Two electrons in a prolate quantum dot

Two electrons in a trap with frequencies 2.5, 2.5 and 1 have the relative Hamiltonian H = p² + ¼[6.25(x² + y²) + z²] + λ/r on ℝ³, in oscillator units, with λ = 20. E₁ ≤ E₂ ≤ … are its singlet levels that are odd in z, with angular momentum 3 about that axis.

Bounds, including ρ, are rounded outwards (lower ones down, upper ones up). Gaps come from the printed numbers.

At λ = 0, the levels (i + ½) + 2.5(j + 1), with i odd and j = 3, 5, …, begin with 11.5 at (1, 3), 13.5 at (3, 3), 15.5 at (5, 3), 16.5 at (1, 5), 17.5 at (7, 3), 18.5 at (3, 5), 19.5 at (9, 3), 20.5 at (5, 5) and 21.5 at (1, 7). The tangent 20/r ≥ 30/3.55 − 10r²/3.55³ takes 0.894077 off each squared trap frequency, leaving modes 0.32546 and 2.31429. So E₁ ≥ 18.196 from 8.45070 + 1.5 × 0.32546 + 4 × 2.31429 and E₂ ≥ 18.846 from 8.45070 + 3.5 × 0.32546 + 4 × 2.31429.

Trial functions are rᵏ Y(l, m = 3) exp(−0.4r²), with θ the angle from the z axis and |l| ≤ k ≤ D. H sends rᵏ to [l(l + 1) − k(k + 1)]rᵏ⁻² + λrᵏ⁻¹ + (1.6k + 2.4)rᵏ + (0.9225 − 1.3125 cos²θ)rᵏ⁺², and between l = 4, 6 and 8, cos²θ has diagonal 3/11, 13/33, 25/57 and couplings √(48/1573) and √(88/1989).

Levels rise with λ, and if Eₙ₊₁ ≥ ρ, a state with mean η < ρ and variance σ² proves Eₙ ≥ η − σ²/(ρ − η). So start from E₉ ≥ 21.5, and raise λ while the Ritz value of E₈ (D = 28) stays under that.
λ | Ritz values just below η | η − σ²/(ρ − η) | from here on
3 | 17.69, 18.38, 19.51, 20.32 | 21.4031 − 0.00041/(21.5 − 21.4031) | E₈ ≥ 21.398
6.5 | 17.55, 19.00, 19.38, 20.66 | 21.25991 − 0.00645/(21.398 − 21.25991) | E₇ ≥ 21.213
8 | 16.30, 18.01, 19.54, 19.81 | 21.1449 − 0.00017/(21.213 − 21.1449) | E₆ ≥ 21.142
12 | 16.17, 17.63, 19.22, 20.87 | 20.9883 − 0.00055/(21.142 − 20.9883) | E₅ ≥ 20.984
12 | 16.17, 17.63, 19.22 | 20.8684 − 0.00056/(20.984 − 20.8684) | E₄ ≥ 20.863
17 | 17.80, 19.23 | 20.71624 − 0.000177/(20.863 − 20.71624) | E₃ ≥ 20.715

At λ = 20, take ρ = 20.715. On the lowest two Ritz vectors, each negative eigenvalue μ of H − ρ against (H − ρ)² gives one of Lehmann's lower bounds ρ + 1/μ, from E₂ down. E₁'s gap is relative to its Coulomb shift 7.21.
D | functions | E₂ | E₁ | σ² for E₁ | gap | time
6 | 4 | [17.92, 22.99] | ≤ 19.689 | 2.4 | – | 6 ms
8 | 9 | [18.64, 21.52] | ≤ 19.125 | 1.5 | – | 8 ms
12 | 25 | [18.82, 20.43] | [15.24, 18.76] | 0.36 | 49% | 10 ms
16 | 49 | [19.61, 20.18] | [18.685, 18.711] | 0.032 | 0.36% | 20 ms
24 | 121 | [20.1420, 20.1435] | [18.708632, 18.708647] | 2.7×10⁻⁵ | 0.00021% | 70 ms
32 | 225 | [20.14343589, 20.14343642] | [18.708645366, 18.708645370] | 5.4×10⁻⁹ | 5.5×10⁻⁸% | 0.20 s
For E₁ alone, ρ = 18.846 would have served too. E₁'s trial state has weights 0.2530, 0.3949, 0.2383, 0.0860, 0.0223, 0.0046, 0.0008, 0.0001 in l = 4, 6, 8, 10, 12, 14, 16, 18, and under 0.0001 in each other l.